Free energy of a spin-1/2 Heisenberg cluster of seven sites

Quantum spins a, b, c, d, e, f, g of size 1/2 have H = ΣJ S·S′ = a·b + a·c + a·d + a·e + b·d + b·e + b·f + b·g. With ħ and Boltzmann's constant 1, bound F = −T ln Z at T = 1.

Bounds are rounded outwards (lower ones down, upper ones up), and the gaps between them come from the printed numbers.

There are 2⁷ = 128 states. With X = S(S + 1) = 3/4, the means mₙ of Hⁿ over them are m₁ = 0, m₂ = ΣJ²XX′/3 = (8×(3/4)²)/3 = 3/2 and, with two triangles, abd and abe, m₃ = (2/3)ΣΠ(JX) − ΣJ³XX′/6 = (2/3)(2×27/64) − (9/2)/6 = −3/16. Exact integer traces give the next ones as 147/32, −165/64, 1239/64, −5313/256.

Adding angular momenta, b·(a + d + e + f + g) ≥ −7/4 and a·(c + d + e) ≥ −5/4, so H ≥ −3. Parallel spins give the ceiling 2.

Z/128 is the mean over the spectrum of φ(x) = exp(−x), whose derivatives alternate in sign. A Gauss, Radau or Lobatto rule replaces the spectrum by a few weighted nodes with the same first K moments. It fixes none, one or both of those two ends as nodes, and the others are the roots of an orthogonal polynomial. By Hermite's remainder it overestimates Z if it has a node at −3, and otherwise underestimates it.
K = 2: Radau gives (1/7) φ(−3) + (6/7) φ(1/2) ≈ 2.869 + 0.520, so F ≥ −6.073.
   Radau gives (8/11) φ(−3/4) + (3/11) φ(2) ≈ 1.540 + 0.037, so F ≤ −5.307.
K = 3: Lobatto gives (22/325) φ(−3) + 0.72503 φ(−7/24) + (57/275) φ(2) ≈ 1.3596 + 0.9706 + 0.0281, so F ≥ −5.710.
   Gauss, from the roots of 8x² + x − 12, gives 0.4745 φ((−1 − √385)/16) + 0.5255 φ((−1 + √385)/16) ≈ 1.722 + 0.164, so F ≤ −5.486.
K = 4: Radau, from the roots of 304x² − 160x − 357, gives (33/953) φ(−3) + 0.55001 φ((20 − √7183)/76) + 0.41536 φ((20 + √7183)/76) ≈ 0.696 + 1.289 + 0.105, so F ≥ −5.590.
   Radau, from the roots of 32x² + 40x − 21, gives 0.3076 φ((−5 − √67)/8) + 0.5480 φ((−5 + √67)/8) + (27/187) φ(2) ≈ 1.599 + 0.368 + 0.020, so F ≤ −5.538.
K = 5: Lobatto, from the roots of 1078x² + 461x − 966, gives 0.022103 φ(−3) + 0.4204 φ(−1.184) + 0.44307 φ(0.7567) + 0.11445 φ(2) ≈ 0.444 + 1.374 + 0.208 + 0.015, so F ≥ −5.566.
   Gauss, from the roots of 528x³ + 392x² − 1568x − 489, gives 0.17183 φ(−1.9972) + 0.50935 φ(−0.29854) + 0.31882 φ(1.5533) ≈ 1.266 + 0.687 + 0.067, so F ≤ −5.555.
K = 6: Radau, from the roots of 17368x³ − 4300x² − 42528x + 4107, gives 0.01489 φ(−3) + 0.28869 φ(−1.4955) + 0.4324 φ(0.09600) + 0.2640 φ(1.647) ≈ 0.299 + 1.288 + 0.393 + 0.051, so F ≥ −5.561.
   Radau, from the roots of x³ + 1.891x² − 1.534x − 1.680, gives 0.1032 φ(−2.241) + 0.4541 φ(−0.7083) + 0.3531 φ(1.058) + 0.08959 φ(2) ≈ 0.970 + 0.922 + 0.123 + 0.012, so F ≤ −5.558.

Twenty traces took <0.01 s. Gaps are relative to −T ln 128 − F, which is 0.707 at the last row's midpoint.
K | F ≥ | F ≤ | gap
6 | −5.5605 | −5.5586 | 0.27%
7 | −5.55929 | −5.55905 | 0.034%
8 | −5.559161 | −5.559128 | 0.0047%
9 | −5.5591399 | −5.5591365 | 0.00048%
10 | −5.55913809 | −5.55913772 | 5.2×10⁻⁵%
For the lower bound at K = 6, the bond-by-bond floor −6 gives −5.5669, and the floor −2.55 from a certified diagonalization gives −5.5597.

The susceptibility has χT = tr M²e^(−H/T)/Z, with M = ΣSᶻ. The same rules bound that trace, on the spectrum weighted by M², and it is divided by the opposite bound on Z. The mean of M² over all states is ΣX/3 = 7/4, that of M²H is (2/9)ΣJXX′ = 1, and higher powers of H give 13/4, 199/64, 1285/128, 2251/256. With K = 12:
T | F ≥ | F ≤ | χT ≥ | χT ≤
4 | −19.597 | −19.596 | 1.521 | 1.522
2 | −10.077 | −10.076 | 1.341 | 1.342
1 | −5.560 | −5.559 | 1.112 | 1.113
1/2 | −3.639 | −3.638 | 0.956 | 0.957
1/4 | −2.965 | −2.963 | 1.031 | 1.039